A strict-correlation bound on the ground state of five electrons hopping on 12 sites of a face-centred cubic lattice

A finite lattice model has five spin-polarized electrons, at most one per site. With coordinates in units of 1/√2, the sites are A (1,1,0), B (0,1,1), C (1,2,1), D (0,0,2), E (1,1,2), F (0,2,2), G (2,2,2), H (0,1,3), J (2,1,3), K (1,2,3), L (1,1,4), M (3,1,4). The Coulomb pair energy 120/r is rounded to w = 120, 85, 69, 60, 54, 45, 42, 40, 38 at squared distances r² = 1, 2, 3, 4, 5, 7, 8, 9, 10. A neutralizing background, −(5/12)Σ_j w_ij, gives the rounded site energies v = A −323, B −407, C −413, D −373, E −496, F −426, G −404, H −423, J −419, K −444, L −370, M −279. With n_i counting the particles on site i, the Hamiltonian is Ĥ = T + Σ v_i n_i + W, where W is the total repulsion and T hops with amplitude −t = −50 along the bonds AB, AC, BC, BD, BE, BF, CE, CF, CG, DE, DH, EF, EG, EH, EJ, EK, FH, FK, GJ, GK, HK, HL, JK, JL, JM, KL. E₀ is its lowest eigenvalue.

Bounds are rounded outwards (lower ones down, upper ones up). Gaps come from the printed numbers.

The pair energies are
    B   C   D   E   F   G   H   J   K   L   M
A 120 120  69  85  69  69  54  54  54  42  38
B     120 120 120 120  69  85  60  69  54  40
C          69 120 120 120  69  69  85  54  45
D             120  85  60 120  69  69  69  45
E                 120 120 120 120 120  85  60
F                      85 120  69 120  69  45
G                          69 120 120  69  69
H                              85 120 120  54
J                                 120 120 120
K                                     120  69
L                                          85

Upper bounds. Without hopping, the best configuration (list of occupied sites) is BCHJK, with repulsion 120 + 85 + 60 + 69 + 69 + 69 + 85 + 85 + 120 + 120 = 882 and site energy −2106, so E₀ ≤ −1224. A trial vector from diagonalizing 792 states gives E₀ ≤ −1642.76, with ⟨n⟩ = A 0.47, B 0.36, C 0.38, D 0.60, E 0.36, F 0.34, G 0.48, H 0.39, J 0.48, K 0.34, L 0.46, M 0.33 (rounding makes them total 4.99). Gaps are relative to the 418.76 that hopping gains.

Lower bounds. For any potential u, Ĥ = (T + Σ (v_i + u_i) n_i) + (W − Σ u_i n_i). The first part describes free fermions, and is at least the sum of its lowest filled levels, which are rounded down here. The second is classical, and is at least its minimum over the 792 configurations.
1. Take u = 0. The filled levels sum to −690.34 − 523.41 − 477.20 − 437.81 − 407.31 = −2536.07. The classical minimum is 615, at ADGLM. So E₀ ≥ −1921.07 (gap 66%).
2. Take u = −v, which leaves bare hopping. The filled levels sum to −252.18 − 119.74 − 71.40 − 28.04 − 20.36 = −491.72. The classical minimum is 882 − 2106 = −1224, at BCHJK. So E₀ ≥ −1715.72 (gap 17%).
3. Take the mean field of the trial occupations, Σ_{j≠i} w_ij ⟨n_j⟩, rounded and shifted: u = (27, 127, 123, 65, 215, 136, 103, 138, 120, 160, 74, 0). The filled levels sum to −540.85 − 410.51 − 366.34 − 321.86 − 314.67 = −1954.23. The classical minimum is 756 − 548 = 208, at BCHKM. So E₀ ≥ −1746.23 (gap 25%).
4. Maximize over u, which is Kohn–Sham theory with the strictly correlated functional, and round: u = (44, 115, 122, 101, 219, 117, 121, 136, 150, 144, 88, 0). The filled levels sum to −540.11 − 405.97 − 353.92 − 312.02 − 300.52 = −1912.54. The classical minimum is 788 − 573 = 215, at ADEGL (tied with ADFGL, ADFJL, AEFJL, BCHJK, BEGHM, CDEJL and CDFJL). So E₀ ≥ −1697.54 (gap 13%).

Before u is rounded, mixtures of the free ground states and of the classical minima share one density, A 0.45, B 0.40, C 0.39, D 0.55, E 0.35, F 0.46, G 0.47, H 0.40, J 0.40, K 0.37, L 0.48, M 0.28 (uncertified). The determinant of the filled levels is itself a trial state, with energy at most −1633.6. The gap of 54.78 has two sources: the trial vector lies 7.04 above step 4's sum of levels and 47.74 above its classical minimum. Eight of the vector's likeliest configurations are
configuration | repulsion W | Σu | W − Σu above its minimum | probability
ADFGL | 686 | 471 | 0 | 0.019
ADFJL | 715 | 500 | 0 | 0.015
ADGHJ | 769 | 552 | 2 | 0.012
ADFGJ | 749 | 533 | 1 | 0.011
CDGHJ | 850 | 630 | 5 | 0.010
ADGJK | 804 | 560 | 29 | 0.0097
ACDHJ | 778 | 553 | 10 | 0.0093
BDFGL | 800 | 542 | 43 | 0.0091

Changing the hopping, with u optimized anew and each gap relative to that hopping's gain:
t | E₀ ≥, with u = 0 | E₀ ≥, best u | E₀ ≤ | gap
2 | −1594.4 | −1234.61 | −1226.15 | 393%
8 | −1613.6 | −1289.64 | −1252.59 | 130%
20 | −1681.6 | −1405.46 | −1354.05 | 40%
50 | −1921.1 | −1697.54 | −1642.76 | 13%
80 | −2193.4 | −1990.86 | −1935.93 | 7.7%
200 | −3345.2 | −3168.35 | −3113.94 | 2.9%